Closed-form bounds for a C₂₂H₁₆ hydrocarbon with four hexagons in the Hubbard model

The molecule is C₂₂H₁₆, with the SMILES C=Cc1ccc2ccc3ccc4ccccc4c3c2c1C=C. Its 22 carbons, numbered in that order, have one π orbital each, and the 25 bonds are 1–2–…–22, 3–20, 6–19, 9–18 and 12–17. The Hamiltonian is H = −t Σ hᵢⱼ + U Σ nᵢ↑nᵢ↓, where hᵢⱼ = Σσ (c†ᵢσ cⱼσ + h.c.) hops along a bond. Here t = 1 and U = 12, so energies are in units of t.

We bracket E₀, the lowest energy of this finite lattice model with 22 π electrons, from the bond graph and its spectrum. Working figures are rounded, while bounds come from interval arithmetic.

Bounds are rounded outwards (lower ones down, upper ones up), and working figures to the nearest. Gaps and percentages come from the printed bounds.

The graph is bipartite, with the 11 atoms 1, 3, 5, 7, 9, 11, 13, 15, 17, 19 and 21 on one sublattice and 11 on the other, so by Lieb's theorem the ground state has spin 0. Its adjacency matrix A has no zero eigenvalues, and the eigenvalues are ±x, where y = x² solves y¹¹ − 25y¹⁰ + 264y⁹ − … − 64 = 0. So x = 2.54336, 2.22773, 1.89281, 1.58567, 1.49747, 1.28998, 1.22600, 0.91200, 0.81737, 0.60848 and 0.43793. Dropping the repulsion gives E₀ ≥ −2Σx ≥ −30.078.

At half filling the repulsion equals 6Σ(nᵢ − 1)². Give each atom all of its repulsion and half of each hop. Its d neighbours act as one orbital with hopping √d/2, so that star's lowest energy is 3 − √(9 + d). With two of degree 1, 12 of degree 2 and eight of degree 3, E₀ ≥ −2×0.1623 − 12×0.3167 − 8×0.4642 = −7.8386.

Langer and Mattis's bound splits H − 66 by spin, into two copies of Tσ + 3Σsᵢ(nᵢσ − ½), where Tσ is one spin's hopping and sᵢ = 2nᵢ,−σ − 1 = ±1 is conserved. With s the diagonal matrix of those signs, each is at least −½tr√(A² + 9 − 3(As + sA)). Changing sign on one sublattice reverses only the last term, so by concavity it can be dropped:
E₀ ≥ 66 − tr√(A² + 9) ≈ 66 − 2(3.9330 + 3.7367 + 3.5472 + 3.3933 + 3.3530 + 3.2656 + 3.2408 + 3.1356 + 3.1094 + 3.0611 + 3.0318) = −7.6150, and the certified bound is E₀ ≥ −7.615.

For upper bounds, let the two spins fill the negative levels of −A with opposite staggered potentials ±Δ. At Δ = 5.8, with ω = √(x² + Δ²), each eigenvalue ±x contributes −x²/ω to the hopping energy and Δ/ω to the total staggered moment.

x | eigenvalues | ω | x²/ω | Δ/ω
2.54336 | 2 | 6.33314 | 1.02140 | 0.91582
2.22773 | 2 | 6.21311 | 0.79876 | 0.93351
1.89281 | 2 | 6.10104 | 0.58723 | 0.95066
1.58567 | 2 | 6.01285 | 0.41816 | 0.96460
1.49747 | 2 | 5.99019 | 0.37435 | 0.96825
1.28998 | 2 | 5.94172 | 0.28006 | 0.97615
1.22600 | 2 | 5.92816 | 0.25355 | 0.97838
0.91200 | 2 | 5.87126 | 0.14166 | 0.98786
0.81737 | 2 | 5.85731 | 0.11406 | 0.99022
0.60848 | 2 | 5.83183 | 0.06349 | 0.99454
0.43793 | 2 | 5.81651 | 0.03297 | 0.99716

The hopping energy is −8.17138, and the moment per atom is m = 0.968832. Each atom's double occupancy is (1 − mᵢ²)/4, and uneven moments only lower the total, so this spin-density wave's repulsion is at most 66(1 − m²) ≈ 4.05006, and E₀ ≤ −4.121. A self-consistent unrestricted determinant reaches −4.125, with |n↑ − n↓| = 0.99 (1, 22), 0.97 (2, 4, 5, 7, 8, 10, 11, 13, 14, 15, 16, 21) and 0.96 (3, 6, 9, 12, 17, 18, 19, 20) on the atoms in brackets.

A product of singlets puts the six-electron ground state on the hexagons {3, 4, 5, 6, 19, 20} and {9, 10, 11, 12, 17, 18} (at most −1.3998 each) and the two-electron one on 1–2, 7–8, 13–14, 15–16 and 21–22 (6 − √40 = −0.3246 each). The other eight bonds average to zero, so E₀ ≤ −4.422.

With the product of singlets, −7.615 ≤ E₀ ≤ −4.422, a gap of 72% of that state's binding energy from separate atoms. Redoing the closed-form constructions at other U, with Δ retuned (to 0, the free determinant, for U ≤ 2), gives:

U | E₀ ≥ | ≤ spin-density wave | ≤ product of singlets | gap to the best of these
0.5 | −27.491 | −27.327 | −23.378 | 0.60%
1 | −25.216 | −24.577 | −21.009 | 2.6%
2 | −21.465 | −19.077 | −16.999 | 13%
4 | −16.225 | −11.458 | −11.479 | 41%
8 | −10.513 | −6.100 | −6.456 | 63%
16 | −5.920 | −3.105 | −3.351 | 77%